Weighted cluster bounds for the Hubbard model on the CdSO₄ net at n = 1

Spin-½ electrons move on an infinite three-dimensional lattice with sites A and B in each cell. Each cell's bonds, with the far end's cell offset in brackets, are of two types:
  α: A–B, B–A(0,0,1)
  β: A–A(1,0,0), B–B(0,1,0)
Each site has four bonds.

  H = −Σ_bonds t T_ij + Σ_sites (U/2) q_i²,

with T_ij = Σ_σ (c†_iσ c_jσ + h.c.) and q_i = n_i − 1. Here t = 1 and U = 1. There is n = 1 electron per site, and e is the ground-state energy per site. How well do clusters of 2 to 8 sites, and stars, bound e from below?

Bounds are rounded outwards (lower ones down, upper ones up), and levels are rounded down unless marked “about”. Unless stated otherwise, gaps and percentages come from the printed numbers.

Single bonds. Sharing each site's terms equally among its bonds writes H as a sum of two-site operators h.
  α, 2 per cell: h = −T_12 + 0.125(q_1² + q_2²). Its covalent and even ionic singlets form [[0, −2], [−2, 0.25]]. With N = 0 to 4 electrons the lowest levels are 0.25, −0.875, 0.125 − 0.125√257 ≥ −1.8790, −0.875 and 0.25.
  β, 2 per cell: the same h as α.
The minima add, so e ≥ [2 × (−1.879) + 2 × (−1.879)]/2 = −3.7580.

Stars. Give each site its own terms and half of each of its bonds. Its neighbours then enter through a single orbital 2, with hopping ½√(Σt²).
  Σt² = 4 × 1², so h = −T_12 + 0.5 q_1², with lowest levels 0.5, 0.25 − 0.25√17 ≥ −0.7808, 0.25 − 0.25√65 ≥ −1.7656, 0.25 − 0.25√17 ≥ −0.7808 and 0.5 for N = 0 to 4.
So e ≥ 2 × (−1.7656)/2 = −1.7656.

Upper bounds come from trial states. Uncorrelated sites, filled at random so as to minimize just the on-site terms, have energy 0. A Hartree–Fock state with no appreciable local spins and about equal densities on all sites gives e ≤ −1.5026. Separate rods holding 3/4 of the bonds, in matrix-product states of bond dimension 50, give e ≤ −1.1800. A gap is the distance from a lower bound to −1.5026, relative to the energy 1.5026 gained over the uncorrelated sites.

Anderson's clusters. Averaging a ground state over the lattice's symmetries keeps its energy and gives equivalent terms equal means. All sites are equivalent. So if a cluster operator h has the same total coefficient, for each type of term, as one cell of H, then 2e = ⟨h⟩, which is at least the lowest level λ of h over all sectors of particle number and Sᶻ. Particle–hole symmetry makes a chemical potential unnecessary. A cluster's means refer to the lowest state of h, or to a mixture if there are several. The table gives the lower bound on e when each total is shared equally, and when the shares are optimized. Sites are named by position, so B100 is site B of cell (1,0,0).
row | sites | shape | bonds | largest sector | equal weights | optimized | gap | seconds
(a) | A000 B000 B010 | path | 1α 1β | 9 | −2.6267 | −2.5895 | 72% | <0.1
(b) | A000 B000 A010 B010 | path | 2α 1β | 36 | −2.5929 | −2.5868 | 72% | <0.1
(c) | A000 B000 A001 B010 | star | 2α 1β | 36 | −2.2978 | −2.2123 | 47% | <0.1
(d) | A001 B100 A101 B101 A201 | star | 2α 2β | 100 | −1.8660 | −1.7656 | 18% | <0.1
(e) | A000 B000 A001 A100 B100 A101 | 6-ring | 4α 2β | 400 | −2.4918 | −2.4906 | 66% | 0.2
(f) | A000 B000 A010 B010 A011 B020 | tree | 3α 2β | 400 | −2.0890 | −1.7656 | 18% | 0.4
(g) | A000 B000 A001 B010 A100 B100 A101 | 6-ring, one dangling site | 4α 3β | 1225 | −2.3132 | −2.2121 | 47% | 1
(h) | A000 B000 A001 A010 B010 A011 B020 | tree | 4α 2β | 1225 | −2.0061 | −1.7656 | 18% | 1
(i) | A000 B000 A010 B010 A100 B100 A110 B110 | 8-ring | 4α 4β | 4900 | −2.1907 | −2.1907 | 46% | 2
(j) | A011 B100 A110 B110 A111 B111 B120 A211 | tree | 3α 4β | 4900 | −1.8964 | −1.7635 | 17% | 4
With equal weights (e), (f), (g), (h), (i) and (j) each lose to some smaller cluster. Optimized, (d) with 5 sites beats every equal-weight row. At equal size, optimized (f) beats (e), (h) beats (g) and (j) beats (i) despite having fewer bonds.

Number the sites as listed, from 1. Row (a) has bonds α 12, β 23. Its optimized weights round to
  h = −2 T_12 − 2 T_23 + q_2².
With 0, 1, 2, … electrons the lowest levels are about 1.00, −2.37, −5.179, −5.179, −5.179, −2.37, 1.00. The proved minimum gives e ≥ −5.1790/2 = −2.5895.

Row (c) has bonds α 12 23, β 24. Its optimized weights round to
  h = −2(T_12 + T_23)/2 − 2 T_24 + q_2².
The levels are about 1.00, −2.00, −4.424, −4.424, −4.424, −4.424, −4.424, −2.00, 1.00. The proved minimum gives e ≥ −4.4245/2 ≥ −2.2123.

Row (d) has bonds α 23 34, β 13 35. Its optimized weights round to
  h = −2(T_23 + T_34)/2 − 2(T_13 + T_35)/2 + q_3².
The levels are about 1.00, −1.56, −3.531, −3.531, −3.531, −3.531, −3.531, −3.531, −3.531, −1.56, 1.00. The proved minimum gives e ≥ −3.5312/2 = −1.7656.

Row (j) has bonds α 34 45 56, β 15 24 47 58. In its certificate, h is the sum over rows of the coefficient times the average of the operators.
operators | equal share | mean at equal shares (uncertified) | optimized coefficient, rounded
T_ij on α bonds, total −2:
  T_34, T_56 | 2/3 | 1.31 | −1
  T_45 | 1/3 | 0.65 | −1
q_i², total 1:
  q_1², q_2², q_7², q_8² | 1/2 | 0.20 | 0
  q_3², q_6² | 1/4 | 0.33 | 0
  q_4², q_5² | 1/4 | 0.48 | 1
The terms that leave no choice add −2(T_15 + T_24 + T_47 + T_58)/4.
The levels are about 1.00, −0.90, −2.51, −3.03, −3.527, −3.527, −3.527, −3.527, −3.527, −3.527, −3.527, −3.527, −3.527, −3.03, −2.51, −0.90, 1.00. The proved minimum gives e ≥ −3.5269/2 ≥ −1.7635. Equal weights let ⟨T_34⟩ exceed ⟨T_45⟩ by 0.66, and the optimum brings both to about 0.99.

Reweighting (j) gains 0.1329, or 34% of its gap at equal weights. By the unrounded bounds of separate runs, reweighting only q_i² gives 58% of that gain and only T_ij gives 41%.

The gap 0.2609 of (j) splits among the terms of H by the difference of their uncertified means:
term | coefficient per site | mean in the bound | in the best trial state | part of the gap
T_ij on α bonds | −1 | 0.9919 | 0.9274 | 0.0645
T_ij on β bonds | −1 | 0.9948 | 0.8252 | 0.1696
q_i² | 0.5 | 0.4465 | 0.5000 | 0.0268

Result: −1.7635 ≤ e ≤ −1.5026, a gap of 17%. The lower bound comes from row (j), as worked above.